Bounds on the addition energy of a pentagonal antiprism in the Hubbard model

The 10 sites have one orbital each, and the 20 bonds are 1–2–…–10, 1–3, 1–9, 1–10, 2–4, 2–10, 3–5, 4–6, 5–7, 6–8, 7–9 and 8–10. The Hamiltonian is H = −t Σ hᵢⱼ + U Σ nᵢ↑nᵢ↓, where hᵢⱼ = Σσ (c†ᵢσ cⱼσ + h.c.) hops along a bond. Here t = 1 and U = 12, so energies are in units of t.

E(N) is the lowest energy of this finite lattice model with N electrons and any spin. We bound Δ = E(10) + E(8) − 2E(9).

Bounds are rounded outwards (lower ones down, upper ones up). Differences and percentages come from the printed numbers.

The one-electron levels are −4, −2.236 (twice), 0, 1 (four times) and 2.236 (twice), so nine free electrons leave an open shell, with one in the four orbitals at 1.

energy | N = 8 | N = 9 | N = 10 | second difference
free electrons | −16.944 | −15.944 | −14.944 | 0.000
least interaction energy | 0 | 0 | 0 | 0
best determinant found (upper bounds) | −6.083 | −4.345 | −2.312 | 0.295
Lanczos vector (upper bounds) | −8.753 | −5.983 | −3.143 | 0.070

The Lanczos vectors have spins 0, 1/2 and 0. To prove Δ > 0, lower bounds on E(8) and E(10) must add up to more than 2×(−5.983) = −11.966. For each N we minimize ⟨H⟩ over moments for which ⟨A†B⟩ is a positive semidefinite matrix and ⟨A†(Σnᵢ − N)⟩ = 0, averaging over the 20 permutations of the sites that preserve H, and verify the dual solution in interval arithmetic. For N = 9 every multiplet has a member with total Sᶻ = ½, so that is fixed too. Rung 0 draws A and B from 1, cᵢσ, nᵢ, nᵢ↑nᵢ↓, cᵢ↑cᵢ↓ and the spins Sᵢ, and each later rung adds a family, all together with adjoints, spin-rotated images and i ↔ j.

rung | added | most moments | seconds | E(8) ≥ | E(9) ≥ | E(10) ≥ | Δ ≥ | Δ ≤
0 | – | 53 | 0.2 | −16.945 | −15.945 | −14.945 | −19.924 | 19.994
1 | nᵢ↓cᵢ↑ on the 10 sites | 73 | 0.2 | −10.501 | −8.545 | −5.568 | −4.103 | 5.194
2 | Sᶻᵢcⱼ↑ + S⁻ᵢcⱼ↓ on the 20 bonds | 231 | 0.7 | −9.557 | −7.160 | −3.817 | −1.408 | 2.424
3 | Sᶻᵢcₖ↑ + S⁻ᵢcₖ↓ on the 20 pairs i, k two bonds apart | 521 | 2.6 | −9.257 | −6.831 | −3.507 | −0.798 | 1.766
4 | Sᶻᵢ(nⱼ↓ − ½)cⱼ↑ + S⁻ᵢ(nⱼ↑ − ½)cⱼ↓ on the 20 bonds | 885 | 8.4 | −9.066 | −6.571 | −3.364 | −0.464 | 1.246
5 | nᵢcⱼ↑ on the 20 bonds | 1349 | 24 | −8.998 | −6.515 | −3.353 | −0.385 | 1.134
6 | S⁺ᵢcⱼ↓ on the 20 bonds | 1876 | 61 | −8.998 | −6.508 | −3.353 | −0.385 | 1.120
7 | c†ᵢσ cⱼσ′ and cᵢσ cⱼσ′ on the 20 bonds | 2055 | 79 | −8.992 | −6.502 | −3.347 | −0.373 | 1.108

No rung decides the sign of Δ, which the trial states put at 0.070. The last brackets on the three energies are 0.239, 0.519 and 0.204 wide, which makes that on Δ 1.481 wide, or 2116% of the trial states' |Δ|.

Rung 7 gives these bounds when it is told less about the sector.

rung 7 with | E(8) ≥ | E(9) ≥ | E(10) ≥ | Δ ≥ | Δ ≤
no condition on Sᶻ | −8.992 | −6.542 | −3.347 | −0.373 | 1.188
only ⟨Σnᵢ⟩ = N | −8.992 | −6.542 | −3.347 | −0.373 | 1.188

These are some of the last rung's uncertified moments, with the symmetry-averaged trial states' in brackets.

moment | N = 8 | N = 9 | N = 10
⟨n₁⟩ | 0.800 (0.800) | 0.900 (0.900) | 1.000 (1.000)
Σ⟨nᵢ↑nᵢ↓⟩ | 0.211 (0.210) | 0.233 (0.224) | 0.270 (0.236)

Around other electron numbers, rung 7 gives:

N | E(N) ≥ | E(N) ≤ | Δ ≥ | trial Δ | Δ ≤
5 | −11.793 | −11.607 | – | – | –
6 | −12.271 | −12.190 | 1.823 | 2.254 | 2.416
7 | −10.764 | −10.519 | −0.225 | 0.095 | 0.585
8 | −8.992 | −8.753 | 0.240 | 1.004 | 1.482
9 | −6.502 | −5.983 | −0.373 | 0.070 | 1.108
10 | −3.347 | −3.143 | 5.370 | 6.403 | 6.811
11 | 5.586 | 6.100 | 0.257 | 0.905 | 1.933
12 | 15.804 | 16.248 | 0.025 | 1.132 | 2.020
13 | 26.935 | 27.528 | – | – | –